A donor with three different masses

The masses along x, y and z are 1, 1.25 and 4. In effective atomic units H = ½p_x² + 0.4p_y² + 0.125p_z² − 1/r. Enclose E, the lowest level with even parity under x → −x, even parity under y → −y and even parity under z → −z, in the 3D continuum.

Bounds are rounded outwards (lower ones down, upper ones up). Gaps and percentages come from the printed numbers.

Lowering every inverse mass to 0.25 leaves a Coulomb level with n = 1, so E ≥ −1/(2·0.25·1²) ≥ −2.0000. The kinetic energy contains 0.125(p_x² + p_y² + p_z²) and 0.275(p_x² + p_y²). Each can take part of the charge, as a Coulomb problem in 3 and 2 dimensions with n ≥ 1 and 1/2. Shares in the ratio 0.25 : 0.1375 give E ≥ −1/0.775 ≥ −1.2904. From above, the trial function e^(−λr) with nℓ, abs(m) = 1s, 0 has ⟨H⟩ = (41/120)λ² − λ, and λ = 1.5 gives E ≤ −0.7312.

To prove E ≥ ε, show that H − ε has no negative eigenvalue. For a share t of the kinetic energy, write H − ε = [t(p² + λ²)/2 − 1/r] + W. The bracket is diagonal in the Sturmians, which are Coulomb functions with the common exponent λ and ⟨1/r⟩ = 1. Its entries are tλn − 1, with n = radial nodes + ℓ + 1, so only the first few are negative. W is a sum of squares ‖Xψ‖². Projecting each Xψ on a few Sturmians can only lower it, and leaves a finite matrix (Bazley–Fox).

Take t = 0.25, λ = 2.75 and ε = −0.9454, so that W = 0.375p_x² + 0.275p_y² + 0.0000875. Drop the last term, which is positive. Let c₁ to c₈ be ψ's coefficients on (nℓ, abs(m)) = (1s, 0), (2s, 0), (3s, 0), (3d, 2), (3d, 0), (4s, 0), (4d, 2), (4d, 0). The bracket is nonnegative on all others, and on these it gives
  −0.3125c₁² + 0.375c₂² + 1.0625c₃² + 1.0625c₄² + 1.0625c₅² + 1.75c₆² + 1.75c₇² + 1.75c₈².
Projected on n ≤ 3, the term in p_x² adds
  0.3094(c₁ + (√2/3)c₂ − (√3/3)c₃ − √2 c₄ + (√6/3)c₅ − (1/3)c₆ − (√3/3)c₇ + (1/3)c₈)²
  + 0.3438(c₂ − (√2/2)c₆ − (√6/2)c₇ + (√2/2)c₈)².
The term in p_y² adds
  0.2269(c₁ + (√2/3)c₂ − (√3/3)c₃ + √2 c₄ + (√6/3)c₅ − (1/3)c₆ + (√3/3)c₇ + (1/3)c₈)²
  + 0.2521(c₂ − (√2/2)c₆ + (√6/2)c₇ + (√2/2)c₈)².
The sum has the diagonal 0.224, 1.09, 1.24, 2.14, 1.42, 2.11, 2.82, 2.11. Eliminating c₈ down to c₁ gives the pivots 2.11, 2.82, 2.04, 1.40, 2.06, 1.19, 0.859, 0.013. With no negative pivots, E ≥ −0.9454.

Now every square is projected on n ≤ N + 1 and ℓ ≤ max ℓ + 1. The upper bound is Rayleigh–Ritz's on n ≤ N, with its own λ, and both are checked in interval arithmetic.
N | max ℓ | functions | λ | t | lower | upper | gap/binding | seconds, given λ
1 | 0 | 1 | 2.8 | 0.24 | −0.96 | −0.731 | 0.28 | 0.05
2 | 1 | 2 | 2.7 | 0.24 | −0.94 | −0.731 | 0.26 | 0.04
3 | 2 | 5 | 2.6 | 0.24 | −0.846 | −0.801 | 0.055 | 0.05
5 | 4 | 14 | 2.6 | 0.24 | −0.824 | −0.8107 | 0.016 | 0.04
7 | 6 | 30 | 2.6 | 0.24 | −0.8175 | −0.81240 | 0.0063 | 0.06
10 | 9 | 70 | 2.6 | 0.24 | −0.8147 | −0.81278 | 0.0024 | 0.07
14 | 10 | 154 | 2.6 | 0.24 | −0.81361 | −0.812883 | 8.9e-4 | 0.1
20 | 12 | 336 | 6 | 0.045 | −0.81308 | −0.812906 | 2.1e-4 | 0.3
28 | 15 | 672 | 8 | 0.025 | −0.812961 | −0.812908 | 6.5e-5 | 1
The binding energy obeys 0.812908 ≤ −E ≤ 0.812961, and relative gaps use its lower end. The earlier lower bounds fall short of the best upper one by 146% (heaviest mass), 59% (split charge) and 16% (the worked projection).

At N = 14 and ε = −0.81361, W = 0.38p_x² + 0.28p_y² + 0.005p_z² + 0.00241. Without the term in p_x², the bound is −1.32; without p_y², the bound is −1.21; without p_z², the bound is −0.8222.

Keeping only the lowest angular momenta, at N = 14 and the same λ, with t searched afresh:
max ℓ | its weight in ψ at N = 28 (uncertified) | lower | upper
0 | 0.9407 | −0.869 | −0.731
2 | 0.0559 | −0.8170 | −0.8054
4 | 0.0031 | −0.81384 | −0.81226
6 | 1.9e-4 | −0.81363 | −0.81283
8 | 1.2e-5 | −0.81361 | −0.812880

The best Ritz function's moments (uncertified), with the first trial's in brackets, are ⟨1/r⟩ ≈ 1.63 (1.50), ⟨x²⟩ ≈ 0.549 (0.444), ⟨y²⟩ ≈ 0.461 (0.444), ⟨z²⟩ ≈ 0.190 (0.444), ⟨p_x²⟩ ≈ 0.621 (0.750), ⟨p_y²⟩ ≈ 0.732 (0.750) and ⟨p_z²⟩ ≈ 1.67 (0.750).

Varying the mass along z:
mass along z | binding at least | at most
1.2 | 0.57159 | 0.57162
2.8 | 0.73891 | 0.73904
4 | 0.81290 | 0.81297
5.6 | 0.88373 | 0.88385

The sector's lowest level of H + gp_z² is concave in g, and its slope is the mean ⟨p_z²⟩. So the chords between lower bounds at ±g and E ≤ −0.812908 enclose that mean.
g | lower at g | lower at −g | mean ≥ | ≤
0.04 | −0.755227 | −0.894210 | 1.44 | 2.04
0.004 | −0.806370 | −0.819775 | 1.634 | 1.717
0.0004 | −0.812292 | −0.813632 | 1.54 | 1.81